Ising model on the centred square lattice, with J₁, J₂, J₂′, J₃ and J₄

The infinite centred square lattice consists of the integer points (x, y), of type A where x + y is even and B where it is odd, with metric R² = x² + y². Each site has a spin σ = ±1, and H = Σ J σᵢσⱼ, counting each pair once, with couplings labelled by symmetry class.

class | R² | example | pairs per site
1 | 1 | (0,0) to (1,0), A–B | 2
2 | 2 | (0,0) to (1,1), A–A | 1
2′ | 2 | (1,0) to (0,1), B–B | 1
3 | 4 | (0,0) to (2,0), A–A | 1
4 | 5 | (0,0) to (2,1), A–B | 4

Bound the ground-state energy per site, E₀, for (J₁, J₂, J₂′, J₃, J₄) = (−4, 2, 1, 1, 1), (3, 1, 1, 1, −1), (−3, 3, 1, −2, 1), (−3, 1, −2, 1, −1) and (4, −1, 1, 1, 1).

With spatial averages C = ⟨σᵢσⱼ⟩, the energy per site is E = 2J₁C₁ + J₂C₂ + J₂′C₂′ + J₃C₃ + 4J₄C₄. An inequality that holds in every state of a small cluster can be averaged over all the cluster's symmetry images. That makes it a linear constraint on these moments in any configuration, periodic or not. Below, a, b, c, … are the values on a cluster's sites, in order, and brackets give the classes of their pairs. Each step adds a constraint that the last optimum violates, and minimizes E again. The steps were picked from a wider search, with the final certificate known.

For (−4, 2, 1, 1, 1), E = −8C₁ + 2C₂ + C₂′ + C₃ + 4C₄. Term by term, E ≥ −16 at the moments (C₁, C₂, C₂′, C₃, C₄) = (1, −1, −1, −1, −1).
On the right triangle a (0,0), b (1,0), c (1,1) [ab, bc in class 1; ac in 2], ⟨(a−b+c)²⟩ = 3 − 4C₁ + 2C₂ ≥ 1, as the sum is odd, so L₁ = 1 − 2C₁ + C₂ ≥ 0. It was −2 at the last optimum; now linear programming gives E ≥ −12 at (1, 1, −1, −1, −1).
On the straight row a (0,0), b (1,0), c (2,0) [ab, bc in 1; ac in 3], (a−b+c)² ≥ 1 gives L₂ = 1 − 2C₁ + C₃ ≥ 0. It was −2; now E ≥ −10 at (1, 1, −1, 1, −1).
On (0,0), (2,1), (1,2) [bc in 2′; ab, ac in 4], (a+b+c)² ≥ 1 gives L₃ = 1 + C₂′ + 2C₄ ≥ 0. It was −2; now E ≥ −8 at (1, 1, 1, 1, −1).
On (0,0), (2,0), (0,1) [ac in 1; ab in 3; bc in 4], (b+c−a)² ≥ 1 gives L₄ = 1 − C₁ − C₃ + C₄ ≥ 0. It was −2; now E ≥ −20/3 at (1/3, −1/3, 1, −1/3, −1).
On (0,−1), (2,0), (1,1) [bc in 2; ab, ac in 4], (a+b+c)² ≥ 1 gives L₅ = 1 + C₂ + 2C₄ ≥ 0. It was −4/3; now E ≥ −6 at (1/2, 0, 0, 0, −1/2).
The certificate is E + 6 = (3/2)L₁ + 2L₂ + L₃ + L₄ + (1/2)L₅, in which no term is negative. From above, a search of periodic cells suggests σ = −1 only where y ≡ 0, 1 mod 4 (8-site cell). Per cell 4 of 16, 4 of 8, 4 of 8, 4 of 8 and 24 of 32 pairs are antiparallel, which matches the optimum, so E₀ = −6.
Relative to the ordering energy (a uniformly random configuration’s energy minus this one’s), 6, the gap went 167%, 100%, 67%, 33%, 11%, 0, and dropping one constraint reopens it to 33% (L₁), 67% (L₂), 17% (L₃), 33% (L₄) or 11% (L₅). For general couplings the multipliers are (3J₂ + 3J₂′ − J₁ − J₃ − 6J₄)/4 on L₁, (J₃ + 2J₄ − J₁ − J₂ − J₂′)/2 on L₂, J₂′ on L₃, (2J₄ − J₁ − J₂ − J₂′ − J₃)/2 on L₄ and (J₁ + J₂ − 3J₂′ + J₃ + 6J₄)/4 on L₅. Varying J₄ alone, the proof holds for 2/3 ≤ J₄ ≤ 2.

For (3, 1, 1, 1, −1), E = 6C₁ + C₂ + C₂′ + C₃ − 4C₄. With L₁ to L₅, E ≥ −13 at (−1, −1, −1, −1, 1).
On the sites of L₃, (b+c−a)² ≥ 1 gives L₆ = 1 + C₂′ − 2C₄ ≥ 0. It was −2; now E ≥ −11 at (−1, −1, 1, −1, 1).
On the sites of L₂, (a+b+c)² ≥ 1 gives L₇ = 1 + 2C₁ + C₃ ≥ 0. It was −2; now E ≥ −9 at (−1, −1, 1, 1, 1).
On the sites of L₄, (a−b+c)² ≥ 1 gives L₈ = 1 + C₁ − C₃ − C₄ ≥ 0. It was −2; now E ≥ −19/3 at (−1/3, −1, 1, −1/3, 1).
On the sites of L₁, (a+b+c)² ≥ 1 gives L₉ = 1 + 2C₁ + C₂ ≥ 0. It was −2/3; now E ≥ −17/3 at (−1/3, −1/3, 1, −1/3, 1).
On (0,0), (1,0), (2,1) [ab in 1; bc in 2′; ac in 4], (a+b−c)² ≥ 1 gives L₁₀ = 1 + C₁ − C₂′ − C₄ ≥ 0. It was −4/3; now E ≥ −5 at (−1/2, 0, 0, 0, 1/2).
The certificate is E + 5 = (3/2)L₆ + (3/2)L₇ + (1/2)L₈ + L₉ + (1/2)L₁₀. Take σ = −1 only where 2x + y ≡ 0, 1 mod 4 (8-site cell). Per cell 12 of 16, 4 of 8, 4 of 8, 4 of 8 and 8 of 32 pairs are antiparallel, which matches the optimum, so E₀ = −5.
Relative to the ordering energy, 5, the gap went 160%, 120%, 80%, 27%, 13%, 0, and dropping one constraint reopens it to 53% (L₆), 53% (L₇), 13% (L₈), 20% (L₉) or 13% (L₁₀). The simpler choice of σ = −1 only where y ≡ 0 mod 2 (4-site √2×√2 cell) has moments (0, −1, −1, 1, 0), so the certificate's nonzero terms are L₇ = 2 and L₁₀ = 2, and it lies (3/2)·2 + (1/2)·2 = 4 above the lower bound.

For (−3, 3, 1, −2, 1), E = −6C₁ + 3C₂ + C₂′ − 2C₃ + 4C₄. With L₁ to L₁₀, E ≥ −6 at (0, −1, −1, 1, 0).
The certificate is E + 6 = 2L₁ + L₃ + 2L₄ + (1 + C₂). Take σ = −1 only where y ≡ 0 mod 2 (4-site √2×√2 cell). Per cell 4 of 8, 4 of 4, 4 of 4, 0 of 4 and 8 of 16 pairs are antiparallel, which matches the optimum, so E₀ = −6.
Relative to the ordering energy, 6, dropping one constraint reopens the gap to 44% (L₁) or 33% (L₄). Dropping just L₃ costs nothing. The simpler choice of σ = +1 everywhere has moments (1, 1, 1, 1, 1), so the certificate's nonzero terms are L₃ = 4 and 1 + C₂ = 2, and it lies 4 + 2 = 6 above the lower bound.

For (−3, 1, −2, 1, −1), E = −6C₁ + C₂ − 2C₂′ + C₃ − 4C₄. With L₁ to L₁₀, E ≥ −10 at (1, 1, 1, 1, 1).
The certificate is E + 10 = L₁ + L₂ + 2(1 − C₁) + 2(1 − C₂′) + 4(1 − C₄). Take σ = +1 everywhere. Per cell 0 of 4, 0 of 2, 0 of 2, 0 of 2 and 0 of 8 pairs are antiparallel, which matches the optimum, so E₀ = −10.
Relative to the ordering energy, 10, dropping one constraint reopens the gap to 20% (L₁) or 20% (L₂). As C₃ = 1 + L₂ − 2(1 − C₁), and C₃ ≤ 1 always, any configuration within ε of E₀ has 1 − ε ≤ C₃ ≤ 1.

For (4, −1, 1, 1, 1), E = 8C₁ − C₂ + C₂′ + C₃ + 4C₄. With L₁ to L₁₀, E ≥ −11 at (−1, 1, 1, 1, −1).
The certificate is E + 11 = L₃ + L₇ + 6(1 + C₁) + (1 − C₂) + 2(1 + C₄). Take σ = −1 on type A and σ = +1 on type B. Per cell 4 of 4, 0 of 2, 0 of 2, 0 of 2 and 8 of 8 pairs are antiparallel, which matches the optimum, so E₀ = −11.
Relative to the ordering energy, 11, dropping one constraint reopens the gap to 18% (L₃) or 18% (L₇). For general couplings the multipliers are J₂′ on L₃, J₃ on L₇, 2J₁ − 2J₃ on (1 + C₁), −J₂ on (1 − C₂) and 4J₄ − 2J₂′ on (1 + C₄). Varying J₂′ alone, the proof holds for 0 ≤ J₂′ ≤ 2.

The searches whose results were kept took 0.7 s.